The lowest energy per electron in the attractive Hubbard model on the anisotropic triangular lattice

Spin-½ electrons move on an infinite two-dimensional lattice. The bond vectors, in the lattice basis, are of two types:
  α (sides): (1,0), (0,1), with t = 1
  β (one diagonal): (1,1), with t = 0.5
Each site has six bonds.

  H = −Σ_bonds t T_ij + Σ_sites U d_i,

with T_ij = Σ_σ (c†_iσ c_jσ + h.c.), n_i = n_i↑ + n_i↓ and d_i = n_i↑ n_i↓. Here U = −2. What is the least x = x_c for which H + xN ≥ 0 at every electron number N? Then −x_c is the infimum of the energy per electron.

Bounds are rounded outwards (lower ones down, upper ones up), and Lanczos's values of Δ up. Percentages come from the printed bounds.

A lower bound on x_c. A pair of energy Δ shows that x_c ≥ −Δ/2. The one-electron band is ε = −2 cos k₁ − 2 cos k₂ − cos(k₁ + k₂). Apply c†_i↑ c†_i↓, summed over the cells R with phase exp(ik·R) at k = (0, 0), to the empty lattice. Lanczos's recursion from this state has the diagonal elements −2, −8/3, −800/483, ≈−2.0486, ≈−2.1354 and squared couplings 18, 161/9, ≈17.442, ≈15.550. Numbers marked ≈ are rounded from exact fractions, which the later steps use. Two vectors give Δ = −7/3 − √(1/9 + 18) ≤ −6.5890, and further ones −8.2551, −8.9745 and −9.3251.
A larger basis has every configuration, up to translation, that H reaches in a few steps from a pair within one site. With 127 of them, the lowest Δ is about −9.712 at k = (0, 0), −8.026 at (0, π/2), −4.470 at (0, π), −5.878 at (2π/3, −2π/3), −3.409 at (2π/3, 2π/3), −4.270 at (π, π/2) and −2.828 at (π, π). At k = (0, 0) the proved bounds are:
steps | configurations | x_c is at least
1 | 7 | 3.4100
2 | 19 | 4.2361
3 | 37 | 4.5610
4 | 61 | 4.7173
6 | 127 | 4.8558
9 | 271 | 4.9299
12 | 469 | 4.9589
One electron at k = (0, 0) has energy at most −5.0000, so x_c ≥ 5, which is better.

An upper bound. Spread the terms of one cell of H + xN over equivalent places in a cluster operator h, or in several (I, II, …). The whole is then a positive sum of symmetric copies of these, so if the empty state is lowest in each, it is an exact ground state. The table has the least x for which this was proved, with each type of term's total shared equally and with the shares optimized. In equal sharing, each of several clusters counts once for every symmetric copy that it has per cell. Sites are named by position, so 10 is the site at (1,0).
row | sites | bonds | equal weights | optimized | excess over 5 | seconds
(a) | 00 01; 00 11 | 1α; 1β | 6.521 | 5.525 | 11% | <0.1
(b) | 00 01 11 | 2α 1β | 5.433 | 5.365 | 7.3% | <0.1
(c) | 00 01 10 11 | 4α 1β | 5.419 | 5.281 | 5.6% | <0.1
(d) | 00 01 02 11 12 | 5α 2β | 5.498 | 5.229 | 4.6% | 0.1
(e) | 00 01 02 10 11 12 | 7α 2β | 5.505 | 5.194 | 3.9% | 0.3
(f) | 00 01 10 11 12 21 | 6α 3β | 5.735 | 5.193 | 3.9% | 0.3
(g) | 00 01 10 11 12 21 22 | 8α 4β | 5.530 | 5.168 | 3.4% | 0.7

Row (a), with sites numbered from 1 as listed, has bonds α 12 in I and β 12 in II. At x = 5.53, take
  h on I = −2 T_12 − 1.6(d_1 + d_2)/2 + 4.423(n_1 + n_2)/2.
  h on II = −0.5 T_12 − 0.4(d_1 + d_2)/2 + 1.107(n_1 + n_2)/2.
With 1, 2, … electrons the lowest levels are all positive: about 0.21, 0.003, 3.83, 7.25 on I; 0.05, 0.002, 0.96, 1.81 on II. So x_c ≤ 5.53. The table's 5.525 has a separate certificate, not shown, with less rounded coefficients.

Row (b) has bonds α 12 23, β 13. At x = 5.37, take
  h = −2(T_12 + T_23)/2 − 0.5 T_13 − 1.054(d_1 + d_3)/2 − 0.946 d_2 + 3.15(n_1 + n_3)/2 + 2.22 n_2.
The levels are all positive: about 0.12, 0.004, 1.90, 3.53, 6.37, 8.74. So x_c ≤ 5.37. The table's 5.365 has a separate certificate.

Row (d) has bonds α 12 23 24 35 45, β 14 25. At x = 5.23, take
  h = −0.508 T_12 − 0.741 T_23 − 0.511 T_24 − 0.236 T_35 − 0.004 T_45 + 0.233 T_14 − 0.733 T_25 + 0.001 d_1 − 1.225 d_2 − 0.387 d_3 − 0.003 d_4 − 0.386 d_5 + 0.233 n_1 + 2.721 n_2 + 1.021 n_3 + 0.24 n_4 + 1.015 n_5.
The levels are all positive: about 0.003, 0.0007, 0.004, 0.007, 0.56, 1.08, 2.18, 3.08, 6.13, 8.46. So x_c ≤ 5.23. The table's 5.229 has a separate certificate.

Row (e) has bonds α 12 14 23 25 36 45 56, β 15 26. At x = 5.2, take
  h = −0.676(T_12 + T_56)/2 − 0.087(T_14 + T_36)/2 − 0.619(T_23 + T_45)/2 − 0.618 T_25 − 0.5(T_15 + T_26)/2 − 0.469(d_1 + d_6)/2 − 1.364(d_2 + d_5)/2 − 0.167(d_3 + d_4)/2 + 1.293(n_1 + n_6)/2 + 3.228(n_2 + n_5)/2 + 0.679(n_3 + n_4)/2.
The levels are all positive: about 0.03, 0.002, 0.27, 0.50, 0.92, 1.30, 1.87, 2.32, 3.64, 4.79, 6.77, 8.40. So x_c ≤ 5.2. The table's 5.194 has a separate certificate.

Row (g) is best, and equal weights reach only 5.419. Result: 5 ≤ x_c ≤ 5.168. So no larger complex can lie more than 0.168 per electron below the best of the trial states. The upper bound comes from row (g), by a separate certificate that is not shown.